A local average in the hard-core lattice gas on the bilayer Lieb lattice

The infinite bilayer Lieb lattice has sites A to F in each cell (x,y). The bonds are A–B, A–C, A–C(−1,0), A–E, A–E(0,−1), B–D, B–D(−1,0), B–F, B–F(0,−1), C–D, E–F and their translates, where a bare letter means cell 0. Each site holds n = 0 or 1 particles. The Boltzmann weight has a factor (1 − nᵢnⱼ) for each bond. Bound ⟨nᵢ⟩ on site D, averaged over the lattice's symmetries, in any periodic Gibbs state.

Bounds are rounded outwards (lower ones down, upper ones up), and the gaps between them come from the printed numbers.

Averaging over lattice symmetries keeps a state Gibbs. In a Gibbs state any finite set of free sites has Boltzmann probabilities given its boundary (the Dobrushin–Lanford–Ruelle equations), but the boundary's distribution is unknown. So any quantity's average lies between its least and greatest conditional mean, and terms that average to zero by symmetry may be added to it first. The tables give these conditional means, with one boundary state for each distinct row of means, and in each ⟨X⟩ is the wanted average. Boundary states that break an exclusion, or leave the free sites no allowed state, cannot occur and are left out.

Let site 0 = C be free, with the boundary 1 = A, 2 = A(1,0), 3 = D. Take X = n₀ and Y = n₃. By symmetry ⟨X⟩ = ⟨Y⟩.
boundary | odds 0:1 | X | Y | X − (X − Y) | X − (1/3)(X − Y)
000 | 1:1 | 1/2 | 0 | 0 | 1/3
001 | 1:0 | 0 | 1 | 1.000 | 1/3
010 | 1:0 | 0 | 0 | 0 | 0
X − (X − Y) is least at 000 and 010, so ⟨X⟩ ≥ 0. X − (1/3)(X − Y) is greatest at 000 and 001, so ⟨X⟩ ≤ 1/3.

Let sites 0 = C(−1,0) and 1 = A be free, with the boundary 2 = A(−1,0), 3 = D(−1,0), 4 = B, 5 = C, 6 = E, 7 = E(0,−1). Take X = n₀, Y = n₃, V = n₁ and W = n₂. By symmetry ⟨X⟩ = ⟨Y⟩ and ⟨V⟩ = ⟨W⟩.
boundary | odds 00:01:10 | X | Y | V | W | X − (2/7)(X − Y) − (2/7)(V − W) | X − (1/3)(X − Y)
000000 | 1:1:1 | 1/3 | 0 | 1/3 | 0 | 1/7 | 0.222
000001 | 1:0:1 | 1/2 | 0 | 0 | 0 | 0.357 | 1/3
010000 | 1:1:0 | 0 | 1 | 1/2 | 0 | 1/7 | 1/3
010001 | 1:0:0 | 0 | 1 | 0 | 0 | 0.286 | 1/3
100000 | 1:1:0 | 0 | 0 | 1/2 | 1 | 1/7 | 0
100001 | 1:0:0 | 0 | 0 | 0 | 1 | 0.286 | 0
110000 | 1:1:0 | 0 | 1 | 1/2 | 1 | 0.429 | 1/3
110001 | 1:0:0 | 0 | 1 | 0 | 1 | 0.571 | 1/3
X − (2/7)(X − Y) − (2/7)(V − W) is least at 000000, 010000 and 100000, so ⟨X⟩ ≥ 1/7. X − (1/3)(X − Y) is greatest at 000001, 010000 and three other rows, so ⟨X⟩ ≤ 1/3.

Let sites 0 = C(−1,0), 1 = D(−1,0) and 2 = A be free, with the boundary 3 = A(−1,0), 4 = B(−1,0), 5 = B, 6 = C, 7 = E, 8 = E(0,−1). Take X = n₀, Y = n₁, V = n₂ and W = n₃. By symmetry ⟨X⟩ = ⟨Y⟩ and ⟨V⟩ = ⟨W⟩.
boundary | odds 000:001:010:011:100 | X | Y | V | W | X − (3/11)(X − Y) − (2/11)(V − W) | X − (1/3)(X − Y) + (1/6)(V − W)
000000 | 1:1:1:1:1 | 1/5 | 2/5 | 2/5 | 0 | 2/11 | 1/3
000001 | 1:0:1:0:1 | 1/3 | 1/3 | 0 | 0 | 0.333 | 1/3
001000 | 1:0:0:0:1 | 1/2 | 0 | 0 | 0 | 0.364 | 1/3
010000 | 1:1:0:0:1 | 1/3 | 0 | 1/3 | 0 | 2/11 | 0.278
100000 | 1:1:1:1:0 | 0 | 1/2 | 1/2 | 1 | 0.227 | 0.083
100001 | 1:0:1:0:0 | 0 | 1/2 | 0 | 1 | 0.318 | 0
101000 | 1:0:0:0:0 | 0 | 0 | 0 | 1 | 2/11 | −0.167
X − (3/11)(X − Y) − (2/11)(V − W) is least at 000000, 010000 and 101000, so ⟨X⟩ ≥ 2/11. X − (1/3)(X − Y) + (1/6)(V − W) is greatest at 000000, 000001 and 001000, so ⟨X⟩ ≤ 1/3.

Using every such identity gives a linear program for the boundary states' probabilities. Each row below adds one set of free sites, which replaces any that it contains. Gaps are relative to |⟨nᵢ⟩|, which is 0.282 at the last row's midpoint.
region added | unknowns | ⟨nᵢ⟩ ≥ | ⟨nᵢ⟩ ≤ | gap | time
each single site | 18 | 0.142 | 0.334 | 68% | 0.01 s
C, D | 16 | 0.142 | 0.334 | 68% | <0.01 s
C(−1,0), A | 40 | 0.260 | 0.290 | 11% | 0.02 s
A, B | 53 | 0.266 | 0.288 | 7.8% | 0.03 s
C(−1,0), D(−1,0), A | 49 | 0.275 | 0.287 | 4.3% | 0.02 s
C(−1,0), A, C | 88 | 0.2773 | 0.2863 | 3.2% | 0.04 s
C(−1,0), D(−1,0), A, C | 67 | 0.2783 | 0.2856 | 2.6% | 0.03 s
C(−1,0), D(−1,0), A, C, D | 49 | 0.2783 | 0.2856 | 2.6% | 0.02 s
E(0,−1), C(−1,0), D(−1,0), A, C, D | 85 | 0.2795 | 0.2850 | 2.0% | 0.04 s
E(0,−1), F(0,−1), C(−1,0), D(−1,0), A, C, D | 85 | 0.2795 | 0.2850 | 2.0% | 0.05 s

In row 10, the range is [0.0000, 0.5001] from one region and its own symmetries alone, [0.2505, 0.2921] with identities between single sites and [0.2790, 0.2850] with those between pairs. With an added weight w^(nᵢ) for each site, row 10 gives [0.2562, 0.2608] at w = 4/5, [0.2656, 0.2706] at w = 7/8, [0.2930, 0.2991] at w = 8/7 and [0.3020, 0.3084] at w = 5/4.